Ground-state bootstrap of a Kerr oscillator and one linear mode with one-photon driving

Bosonic modes a and b have, with no cut-off on the number of quanta,
  H = a†²a² + 3(a† + a) + 4b†b + 2(b† + b) + 2(a†b + b†a).
Bound its lowest eigenvalue E₀ on both sides.

Bounds, including derived ones, are rounded outwards (lower ones down, upper ones up). Widths and growth factors come from the printed numbers, and keep two significant digits.

Means are taken in a ground state, averaged over complex conjugation, so they are real. The equations of motion are
  [a, H] = 2a†a² + 2b + 3
  [b, H] = 2a + 4b + 2
Stationarity, ⟨[O, H]⟩ = 0, gives
  O = a: 2⟨a†a²⟩ + 2⟨b⟩ + 3 = 0
  O = b: 2⟨a⟩ + 4⟨b⟩ + 2 = 0
  O = a²: 4⟨a†a³⟩ + 2⟨a²⟩ + 4⟨ab⟩ + 6⟨a⟩ = 0
  O = a†b: −2⟨a†b†a²⟩ + 2⟨a†a⟩ + 4⟨b†a⟩ − 2⟨b†b⟩ + 2⟨a⟩ − 3⟨b⟩ = 0
  O = ab: 2⟨a†a²b⟩ + 2⟨a²⟩ + 4⟨ab⟩ + 2⟨b²⟩ + 2⟨a⟩ + 3⟨b⟩ = 0
No operator lowers the ground energy, so ⟨O†[H, O]⟩ ≥ 0:
  O = a: −2⟨a†²a²⟩ − 2⟨b†a⟩ − 3⟨a⟩ ≥ 0
  O = a†: 2⟨a†²a²⟩ + 4⟨a†a⟩ + 2⟨b†a⟩ + 3⟨a⟩ ≥ 0
  O = b: −2⟨b†a⟩ − 4⟨b†b⟩ − 2⟨b⟩ ≥ 0
  O = b†: 2⟨b†a⟩ + 4⟨b†b⟩ + 2⟨b⟩ + 4 ≥ 0
  O = a†a: −2⟨b†a⟩ − 3⟨a⟩ ≥ 0
  O = a†b: 2⟨a†²b†a²b⟩ − 2⟨a†b†a²⟩ + 2⟨b†²ab⟩ − 2⟨a†ab⟩ + 3⟨b†ab⟩ − 2⟨b†a⟩ − 4⟨b†b⟩ − 2⟨b⟩ ≥ 0

For a short certificate, H equals −5.73 + v†Gv, where the positive pivots of G's Gaussian elimination show that it is a sum of squares:
  v = (b, a†a, b†, a, a†, 1), G = [3.96162, −0.1744, 0, 1.92, 0.1478, 2.363; −0.1744, 1, 0.1744, −0.5742, 0.5742, −1.597; 0, 0.1744, 0.03838, −0.1478, 0.08, −0.363; 1.92, −0.5742, −0.1478, 1.7702, 0, 2.858; 0.1478, 0.5742, 0.08, 0, 0.4238, −0.4322; 2.363, −1.597, −0.363, 2.858, −0.4322, 5.26782], pivots ≈ 4.0, 0.99, 0.0077, 0.10, 0.0012, 0.014
So E₀ ≥ −5.73.

By themselves, squares O†O with O above weight 2 add nothing, since their leading terms can't cancel. They count in the rows that impose both ⟨O†O⟩ ≥ 0 and ⟨O†[H, O]⟩ ≥ 0. The weights are 1 for a and 2 for b. The table has the least and greatest ⟨H⟩ that the constraints allow, for all O up to a weight, from exactly checked semidefinite duals. The width between them is relative to 0.457, the best upper bound's gain over the best coherent state, whose energy is about −5.175.

constraints | free moments | lower | upper | width | seconds
squares only | 16 | −5.645 | none | — | 0.02
both, weight 2 | 14 | −5.645 | −5.346 | 0.65 | 0.05
both, weight 3 | 33 | −5.631880 | −5.63138 | 0.0011 | 0.1
both, weight 4 | 60 | −5.631827213 | −5.631827198 | 3.3×10⁻⁸ | 0.7

A trial state with 30 oscillator states a mode gives E₀ ≤ −5.631827211. With constraints left out at weight 3, each bound's distance from the opposite end of the best interval, [−5.631827213, −5.631827211], grows by the factor in brackets:

restriction | lower | upper
O above weight 2 only annihilates | −5.644 (×230) | −5.492 (×310)
O above weight 2 has at most one creation operator | −5.63206 (×4.4) | −5.6295 (×5.2)
no O above weight 2 mixes modes | −5.6344 (×49) | −5.6231 (×20)
⟨O†[H, O]⟩ ≥ 0 only to weight 2, stationarity kept | −5.6345 (×51) | −5.614 (×40)
⟨O†O⟩ only to weight 2 | −5.6370 (×98) | −5.608 (×53)

With ⟨H⟩ at most the trial state's energy, the constraints bound other means, beside uncertified values.

mean of | certified at weight 3 | an optimum with squares only
a†a | [1.58229, 1.58240] | 1.59
b†b | [0.02205, 0.02209] | 0.028
a†²a² | [1.72293, 1.72315] | 1.71
a† + a | [−2.40024, −2.40015] | −2.39
a†² + a² | [2.24418, 2.24438] | 2.23
a†b + b†a | [−0.32144, −0.32132] | −0.34
a†b† + ab | [−0.06150, −0.06139] | −0.074
a†b†ab | [0.01427, 0.01434] | not fixed

The best coherent state, rounded to a = −1.2 and b = 0.1, gives E₀ ≤ −5.166. On the Fock states |0, 0⟩, |1, 0⟩, |2, 0⟩, |3, 0⟩, |4, 0⟩,
  H = [0, 3, 0, 0, 0; 3, 0, 3√2, 0, 0; 0, 3√2, 2, 3√3, 0; 0, 0, 3√3, 6, 6; 0, 0, 0, 6, 12],
and the vector (−0.54, 1, −0.91, 0.5, −0.17) gives E₀ ≤ −5.50. The ratio ⟨a†²a²⟩/⟨a†a⟩² is in [0.6880, 0.6883], so the number distribution is narrower than Poisson's. The variance of a + a† is in [0.6476, 0.6485], below the vacuum's 1. The covariance of a†a and b†b is negative, in [−0.02069, −0.02054].